Sturmian bounds for Be₂H₄¹¹⁺ as a piece of the square lattice

Nuclei 1–6, of charges 1, 1, 4, 4, 1, 1, are fixed in the xy plane at (0,1), (1,0), (1,1), (2,1), (2,2) and (3,1), in units of 0.5. An electron in ℝ³, at distances r₁, …, r₆ from them, has H = −½Δ − 1/r₁ − 1/r₂ − 4/r₃ − 4/r₄ − 1/r₅ − 1/r₆ in atomic units. We enclose its ground energy E.

Bounds are rounded outwards (lower ones down, upper ones up), and the ratios Mv/v up for E's lower bound and down for its upper one. Gaps and percentages of −E come from the printed bounds.

The point group C₂h makes the sites within {1,6}, {2,5} and {3,4} equivalent. The table gives the distances Rᵢⱼ, the potential of the other charges Zⱼ, and ⟨H⟩ (rounded up) in each nucleus's own 1s orbital. Distances, overlaps and matrices are shown rounded, but used unrounded.
site | to 1 | to 2 | to 3 | to 4 | to 5 | to 6 | Σ Zⱼ/Rᵢⱼ | 1s energy
1 | 0 | 0.707 | 0.5 | 1 | 1.12 | 1.5 | 15.0 | −9.10
2 | 0.707 | 0 | 0.5 | 0.707 | 1.12 | 1.12 | 16.9 | −9.60
3 | 0.5 | 0.5 | 0 | 0.5 | 0.707 | 1 | 14.4 | −21.7
Site 3 gives E ≤ −21.7, and merging all 12 units of charge gives E ≥ −72.

In the inner product of −½Δ + k²/2, k/rᵢ = Σₙ Pᵢₙ/n, where Pᵢₙ projects on the n² Sturmians of shell n about site i (hydrogen orbitals, all with exponent k). So H ≥ −k²/2 exactly when K = Σ ZᵢPᵢₙ/n is at most k (Birman–Schwinger). Past shell N, replacing 1/n by 1/(N+1) raises K and gives a lower bound on E, while replacing it by 0 gives an upper bound. As Σₙ Pᵢₙ = 1, either leaves a finite matrix.

For N = 1, K ≤ 6 + ½Σ ZᵢPᵢ₁, and that sum's nonzero eigenvalues are those of Mᵢⱼ = S(Rᵢⱼ)Zⱼ, with the overlap S(R) = (1+kR)e^(−kR). For a positive v, the top one lies between the least and greatest (Mv)ᵢ/vᵢ (Collatz–Wielandt). At k = 8.3, S(0.5) = 0.081, S(0.707) = 0.019, S(1) = 0.0023, S(1.12) = 0.00096 and the rest are under 0.0005. Here are M, with its columns summed over equivalent sites, and a v:
M | 1,6 | 2,5 | 3,4 | v | Mv/v
1 | 1.000 | 0.020 | 0.334 | 1 | 1.355
2 | 0.020 | 1.001 | 0.402 | 1 | 1.424
3 | 0.083 | 0.101 | 4.325 | 1 | 4.509
So K ≤ 6 + 4.509/2 ≤ 8.3, and E ≥ −34.445.
For the upper bound, K ≥ Σ ZᵢPᵢ₁. At k = 5.2, S(0.5) = 0.267, S(0.707) = 0.118, S(1) = 0.034, S(1.12) = 0.020 and S(1.5) = 0.0036. Here are M, with its columns summed over equivalent sites, and a v:
M | 1,6 | 2,5 | 3,4 | v | Mv/v
1 | 1.004 | 0.139 | 1.206 | 1 | 5.967
2 | 0.139 | 1.020 | 1.543 | 1 | 7.330
3 | 0.302 | 0.386 | 5.070 | 4 | 5.241
So K reaches 5.241 ≥ 5.2, and E ≤ −13.52.

More shells, with k tuned, give these bounds in interval arithmetic. Only functions invariant under C₂h are needed, as the ground state is positive.
N | functions | tail 12/(N+1) | lower | upper | gap/(−E) | time
1 | 3 | 6 | −33.5 | −13.8 | 82% | 20 ms
2 | 12 | 4 | −26.2 | −18.7 | 31% | 10 ms
3 | 30 | 3 | −24.7 | −21.9 | 12% | 10 ms
4 | 60 | 12/5 | −24.3 | −23.1 | 5.0% | 20 ms
6 | 168 | 12/7 | −24.06 | −23.72 | 1.4% | 40 ms
8 | 360 | 4/3 | −24.00 | −23.83 | 0.71% | 0.1 s
12 | 1092 | 12/13 | −23.955 | −23.900 | 0.23% | 1.2 s
14 | 1680 | 4/5 | −23.949 | −23.912 | 0.15% | 2.7 s
From N = 8 to 14 the gap falls like N^−2.7. The upper bound passes site 3's −21.7 by N = 3. An uncertified Ritz calculation in 330 Gaussians gives −23.934.

A cut only misprices the weight beyond it. Here, uncertified, are the N = 14 trial state's weights ⟨Pᵢₙ⟩ in percent, the Gaussians' ⟨1/rᵢ⟩ = −∂E/∂Zᵢ, and the same derivative of the N = 2 lower bound.
site | n=1 | 2 | 3 | 4 | 5 | n>5 | ⟨1/rᵢ⟩ | at N=2
1 | 1.6 | 11.9 | 29.2 | 28.0 | 13.6 | 15.7 | 1.41 | 2.06
2 | 4.2 | 23.3 | 39.8 | 19.5 | 5.0 | 8.2 | 1.75 | 2.18
3 | 50.1 | 27.8 | 14.4 | 3.5 | 1.6 | 2.6 | 3.43 | 4.18
So ⟨−½Δ⟩ ≈ −23.93 + 2×1.41 + 2×1.75 + 8×3.43 ≈ 9.8. Cutting only some sites from 8 shells to 2 drops the lower bound from −24.00 to −24.77 for {1,6} (3.2% of −E), −24.55 for {3,4} (2.3%) and −24.43 for {2,5} (1.8%).